Kerr modes with hopping on an infinite decorated chain of three sites per cell

The a are boson annihilation operators, with no limit on the numbers n = a†a. H is the sum of h over all shifts of the site numbers by multiples of 3. Enclose the ground-state energy per cell, e₀, for
  (a) h = −8a₁†a₁ − 4a₂†a₂ − 8a₃†a₃ + a₁†²a₁² + 2a₂†²a₂² + a₃†²a₃² − (3a₁ + 3a₂ + 3a₃ + 3a₂†a₁ + 3a₃†a₂ + 3a₅†a₂ + 3a₆†a₃ + h.c.)
  (b) h = −2a₁†a₁ − 4a₂†a₂ − 2a₃†a₃ + a₁†²a₁² + 2a₂†²a₂² + 3a₃†²a₃² − (6a₁ + 8a₂ + 6a₃ + 4a₂†a₁ + 4a₃†a₂ + 3a₅†a₂ + 3a₆†a₃ + h.c.)
  (c) h = a₁†a₁ + a₂†a₂ + a₃†a₃ + 2a₁†²a₁² + 2a₂†²a₂² + 2a₃†²a₃² − (8a₁ + 4a₂ + 6a₃ + 3a₂†a₁ + 4a₃†a₂ + 6a₅†a₂ + 3a₆†a₃ + h.c.)
  (d) h = −4a₁†a₁ − 2a₂†a₂ + 6a₃†a₃ + 2a₁†²a₁² + a₂†²a₂² + a₃†²a₃² − (3a₁ + 3a₂ + 8a₃ + 4a₂†a₁ + 4a₃†a₂ + 2a₅†a₂ + 6a₆†a₃ + h.c.)

Bounds are rounded outwards (lower ones down, upper ones up). Percentages come from the rounded numbers as printed.

(a) With |A|² = A†A, put each term that changes the n's into a square:
  3|a₁ − a₂|² = 3a₁†a₁ + 3a₂†a₂ − (3a₂†a₁ + h.c.)
  (1/4)|4a₂ − 3a₃|² = 4a₂†a₂ + (9/4)a₃†a₃ − (3a₃†a₂ + h.c.)
  3|a₂ − a₅|² = 3a₂†a₂ + 3a₅†a₅ − (3a₅†a₂ + h.c.)
  3|a₃ − a₆|² = 3a₃†a₃ + 3a₆†a₆ − (3a₆†a₃ + h.c.)
  |−3 + a₁|² = 9 + a₁†a₁ − (3a₁ + h.c.)
  (3/2)|−2 + a₂|² = 6 + (3/2)a₂†a₂ − (3a₂ + h.c.)
  |−3 + a₃|² = 9 + a₃†a₃ − (3a₃ + h.c.)
Since a†²a² = n(n − 1), what is left, up to shifts, is −24 and a function of each whole number n:
  n₁(n₁ − 1) − 12n₁ ≥ −42, at n₁ = 6
  2n₂(n₂ − 1) − (37/2)n₂ ≥ −105/2, at n₂ = 5
  n₃(n₃ − 1) − (69/4)n₃ ≥ −333/4, at n₃ = 9
The squares are nonnegative, so adding all this gives e₀ ≥ −807/4 = −201.75.

For an upper bound, take coherent states with α = (2.5, 2, 3) in every cell, which replace each a and a† by its α. Then ⟨h⟩ = −8·6.25 − 4·4 − 8·9 + 39.0625 + 2·16 + 81 − 6·2.5 − 6·2 − 6·3 − 6·5 − 6·6 − 6·4 − 6·9 = −174.9375.

Hence −201.75 ≤ e₀ ≤ −174.9375, a gap of 15% of the trial energy's depth below the vacuum (at 0).

(b) Take
  4|a₁ − a₂|² = 4a₁†a₁ + 4a₂†a₂ − (4a₂†a₁ + h.c.)
  (2/3)|2a₂ − 3a₃|² = (8/3)a₂†a₂ + 6a₃†a₃ − (4a₃†a₂ + h.c.)
  3|a₂ − a₅|² = 3a₂†a₂ + 3a₅†a₅ − (3a₅†a₂ + h.c.)
  3|a₃ − a₆|² = 3a₃†a₃ + 3a₆†a₆ − (3a₆†a₃ + h.c.)
  3|−2 + a₁|² = 12 + 3a₁†a₁ − (6a₁ + h.c.)
  (4/5)|−5 + 2a₂|² = 20 + (16/5)a₂†a₂ − (8a₂ + h.c.)
  3|−2 + a₃|² = 12 + 3a₃†a₃ − (6a₃ + h.c.)
What is left, up to shifts, is −44 and
  n₁(n₁ − 1) − 9n₁ ≥ −25, at n₁ = 5
  2n₂(n₂ − 1) − (298/15)n₂ ≥ −178/3, at n₂ = 5
  3n₃(n₃ − 1) − 17n₃ ≥ −33, at n₃ = 3
So e₀ ≥ −484/3 ≥ −161.3334.

For an upper bound, take coherent states with α = (2.2, 2.2, 1.6) in every cell. Then ⟨h⟩ = −2·4.84 − 4·4.84 − 2·2.56 + 23.4256 + 2·23.4256 + 3·6.5536 − 12·2.2 − 16·2.2 − 12·1.6 − 8·4.84 − 8·3.52 − 6·4.84 − 6·2.56 = −136.3024.

Hence −161.3334 ≤ e₀ ≤ −136.3024, a gap of 18% of the trial energy's depth below the vacuum (at 0).

(c) Take
  (1/2)|3a₁ − 2a₂|² = (9/2)a₁†a₁ + 2a₂†a₂ − (3a₂†a₁ + h.c.)
  4|a₂ − a₃|² = 4a₂†a₂ + 4a₃†a₃ − (4a₃†a₂ + h.c.)
  6|a₂ − a₅|² = 6a₂†a₂ + 6a₅†a₅ − (6a₅†a₂ + h.c.)
  3|a₃ − a₆|² = 3a₃†a₃ + 3a₆†a₆ − (3a₆†a₃ + h.c.)
  (8/15)|−5 + 3a₁|² = 40/3 + (24/5)a₁†a₁ − (8a₁ + h.c.)
  2|−2 + a₂|² = 8 + 2a₂†a₂ − (4a₂ + h.c.)
  3|−2 + a₃|² = 12 + 3a₃†a₃ − (6a₃ + h.c.)
What is left, up to shifts, is −100/3 and
  2n₁(n₁ − 1) − (83/10)n₁ ≥ −129/10, at n₁ = 3
  2n₂(n₂ − 1) − 19n₂ ≥ −55, at n₂ = 5
  2n₃(n₃ − 1) − 12n₃ ≥ −24, at n₃ = 3
So e₀ ≥ −3757/30 ≥ −125.2334.

For an upper bound, take coherent states with α = (1.4, 2.2, 1.8) in every cell. Then ⟨h⟩ = 1.96 + 4.84 + 3.24 + 2·3.8416 + 2·23.4256 + 2·10.4976 − 16·1.4 − 8·2.2 − 12·1.8 − 6·3.08 − 8·3.96 − 12·4.84 − 6·3.24 = −103.7104.

Hence −125.2334 ≤ e₀ ≤ −103.7104, a gap of 21% of the trial energy's depth below the vacuum (at 0).

(d) Take
  (2/3)|3a₁ − 2a₂|² = 6a₁†a₁ + (8/3)a₂†a₂ − (4a₂†a₁ + h.c.)
  4|a₂ − a₃|² = 4a₂†a₂ + 4a₃†a₃ − (4a₃†a₂ + h.c.)
  2|a₂ − a₅|² = 2a₂†a₂ + 2a₅†a₅ − (2a₅†a₂ + h.c.)
  6|a₃ − a₆|² = 6a₃†a₃ + 6a₆†a₆ − (6a₆†a₃ + h.c.)
  (3/2)|−2 + a₁|² = 6 + (3/2)a₁†a₁ − (3a₁ + h.c.)
  |−3 + a₂|² = 9 + a₂†a₂ − (3a₂ + h.c.)
  (4/5)|−5 + 2a₃|² = 20 + (16/5)a₃†a₃ − (8a₃ + h.c.)
What is left, up to shifts, is −35 and
  2n₁(n₁ − 1) − (23/2)n₁ ≥ −45/2, at n₁ = 3
  n₂(n₂ − 1) − (41/3)n₂ ≥ −161/3, at n₂ = 7
  n₃(n₃ − 1) − (66/5)n₃ ≥ −252/5, at n₃ = 7
So e₀ ≥ −4847/30 ≥ −161.5667.

For an upper bound, take coherent states with α = (1.5, 2.5, 2.5) in every cell. Then ⟨h⟩ = −4·2.25 − 2·6.25 + 6·6.25 + 2·5.0625 + 39.0625 + 39.0625 − 6·1.5 − 6·2.5 − 16·2.5 − 8·3.75 − 8·6.25 − 4·6.25 − 12·6.25 = −139.75.

Hence −161.5667 ≤ e₀ ≤ −139.75, a gap of 16% of the trial energy's depth below the vacuum (at 0).